Making a bootstrap see the offset charge of a loop of four Josephson junctions

Superconducting islands 1, 2 and 3 and the ground, 0, are joined by the junctions 1–0, 1–3, 2–0 (two pairs at a time) and 2–3. A junction of the default area, 1, has capacitance C and Josephson energy 1, in units of e²/2C. A further capacitance C joins 2–3. H = 4(n − g)ᵀc⁻¹(n − g) + V, where c is the capacitance matrix in units of C, nⱼ = −i ∂/∂φⱼ counts Cooper pairs, with no cut-off, the offset charges are g = (0.2, 0.75, 0.5), and
  V = −cos φ₁ − cos(φ₁ − φ₃) − cos 2φ₂ − cos(φ₂ − φ₃).
Bound the ground energy E₀.

Bounds, including those on the charging energy, ε and the shift, are rounded outwards (lower ones down, upper ones up). Gaps and percentages come from the printed numbers.

Here c = [2, 0, −1; 0, 3, −2; −1, −2, 3], so the charging energy at g = 0 is (20n₁² + 16n₁n₂ + 24n₁n₃ + 20n₂² + 32n₂n₃ + 24n₃²)/7. With the offsets it is (400n₁² + 320n₁n₂ + 480n₁n₃ + 400n₂² + 640n₂n₃ + 480n₃² − 640n₁ − 984n₂ − 1056n₃ + 697)/140. With uⱼ = exp(iφⱼ), n − g has the same commutators as n, so squares alone can't prove more than the ground energy at g = 0. But charges are integers, which makes each of these products P nonnegative:
  n₁(n₁ − 1), n₂(n₂ − 1), n₃(n₃ − 1), (n₁ + n₂)(n₁ + n₂ − 1), (n₁ + n₃)(n₁ + n₃ − 1), (n₂ + n₃ − 1)(n₂ + n₃ − 2), (n₁ − n₃)(n₁ − n₃ + 1), (n₁ − n₂)(n₁ − n₂ + 1), (n₂ − n₃)(n₂ − n₃ − 1), (n₁ + n₂ + n₃ − 1)(n₁ + n₂ + n₃ − 2)

Subtracting
  0.4n₃(n₃ − 1) + 1.1(n₁ + n₂ + n₃ − 1)(n₁ + n₂ + n₃ − 2)
leaves the charging energy (246n₁² + 12n₁n₂ + 172n₁n₃ + 246n₂² + 332n₂n₃ + 270n₃² − 178n₁ − 522n₂ − 538n₃ + 389)/140, which is at least 0.3688 for all real n. Its offset can only raise the energy, so E₀ ≥ 0.3688 + min ε, where ε is the local energy of any exp F under (123n₁² + 6n₁n₂ + 86n₁n₃ + 123n₂² + 166n₂n₃ + 135n₃²)/70 + V. Take
  F = 0.25 cos φ₁ + 0.32 cos(φ₁ − φ₃) + 0.11 cos 2φ₂ + 0.53 cos(φ₂ − φ₃)
  ∂₁F = −0.25 sin φ₁ − 0.32 sin(φ₁ − φ₃)
  ∂₂F = −0.22 sin 2φ₂ − 0.53 sin(φ₂ − φ₃)
  ∂₃F = 0.32 sin(φ₁ − φ₃) + 0.53 sin(φ₂ − φ₃)
  ε = (−570963 − 785000 cos φ₁ − 128000 cos φ₃ + 76875 cos 2φ₁ − 299200 cos(φ₁ − φ₃) − 40704 cos(φ₁ − φ₂) − 317600 cos 2φ₂ − 93280 cos(φ₂ + φ₃) − 424800 cos(φ₂ − φ₃) + 128000 cos(2φ₁ − φ₃) + 3300 cos(φ₁ + 2φ₂) − 106000 cos(φ₁ + φ₂ − φ₃) + 106000 cos(φ₁ − φ₂ + φ₃) − 3300 cos(φ₁ − 2φ₂) + 176128 cos(2φ₁ − 2φ₃) − 112640 cos(φ₁ + 2φ₂ − φ₃) + 40704 cos(φ₁ + φ₂ − 2φ₃) + 112640 cos(φ₁ − 2φ₂ − φ₃) + 59532 cos 4φ₂ + 93280 cos(3φ₂ − φ₃) + 258428 cos(2φ₂ − 2φ₃))/1400000
A sum of squares proves ε ≥ −1.59, so E₀ ≥ −1.2212. On the charge states (−1, 1, 1), (0, 0, 1), (0, 1, 0), (0, 1, 1), (1, 0, 1), (1, 1, 0),
  H = [417/140, 0, −0.5, −0.5, 0, 0; 0, 121/140, −0.5, 0, −0.5, 0; −0.5, −0.5, 113/140, 0, 0, −0.5; −0.5, 0, 0, 177/140, 0, −0.5; 0, −0.5, 0, 0, 361/140, −0.5; 0, 0, −0.5, −0.5, −0.5, 193/140],
and the vector (0.22, 0.75, 1, 0.33, 0.26, 0.59) gives E₀ ≤ 0.03.

Level L imposes ⟨O†O⟩ ≥ 0 on products of up to L of V's exponentials, or up to L − 1 and one charge, and ⟨O†PO⟩ ≥ 0 on products of up to L − 1. The duals are checked exactly. The gap is the distance to the best upper bound, relative to the shift E₀(g) − E₀(0) ≈ 0.379.

L | free moments | lower bound without P | with P | gap | seconds
1 | 41 | −1.17 | −1.05 | 2.1 | 0.07
2 | 468 | −0.6713 | −0.3481 | 0.22 | 14

A trial state with all |nⱼ| ≤ 9 gives E₀ ≤ −0.265. At g = 0, the last bound without P and a similar trial state put E₀(0) in [−0.6713, −0.6446], so the shift lies in [0.296, 0.407]. At level 2 the heaviest term with P is about 0.85 O†PO, with P = (n₁ + n₂ + n₃ − 1)(n₁ + n₂ + n₃ − 2) and O ≈ 1 − 0.1u₁ − 0.1u₁⁻¹ − 0.1u₁u₃⁻¹ + 0.1u₂u₃⁻¹ + 0.1u₁⁻¹u₃, rounded to tenths and without any smaller terms.

kept at level 2 (selected cases) | lower bound | part of the full gain
no P | −0.6713 | 0%
only ⟨P⟩ ≥ 0 | −0.5447 | 39.2%
only single islands' P | −0.5520 | 36.9%
only P = n₁(n₁ − 1) | −0.6272 | 13.6%
only P = n₂(n₂ − 1) | −0.6330 | 11.9%
only P = n₃(n₃ − 1) | −0.6007 | 21.8%
only P = (n₁ + n₂)(n₁ + n₂ − 1) | −0.6713 | 0%
only P = (n₁ + n₃)(n₁ + n₃ − 1) | −0.6286 | 13.2%
only P = (n₂ + n₃ − 1)(n₂ + n₃ − 2) | −0.5843 | 26.9%
only P = (n₁ + n₂ + n₃ − 1)(n₁ + n₂ + n₃ − 2) | −0.4681 | 62.9%
everything | −0.3481 | 100%

The last optimum without P has ⟨n⟩ = g, and its least ⟨P⟩ is ⟨(n₁ + n₂ + n₃ − 1)(n₁ + n₂ + n₃ − 2)⟩ = −0.16, which no integer charge allows.

As the first offset varies, with the products P shifted to follow it:

g₁ | E₀, from level 2 and a trial state
0 | [−0.461, −0.410]
0.4 | [−0.328, −0.248]
0.6 | [−0.442, −0.388]
0.8 | [−0.509, −0.464]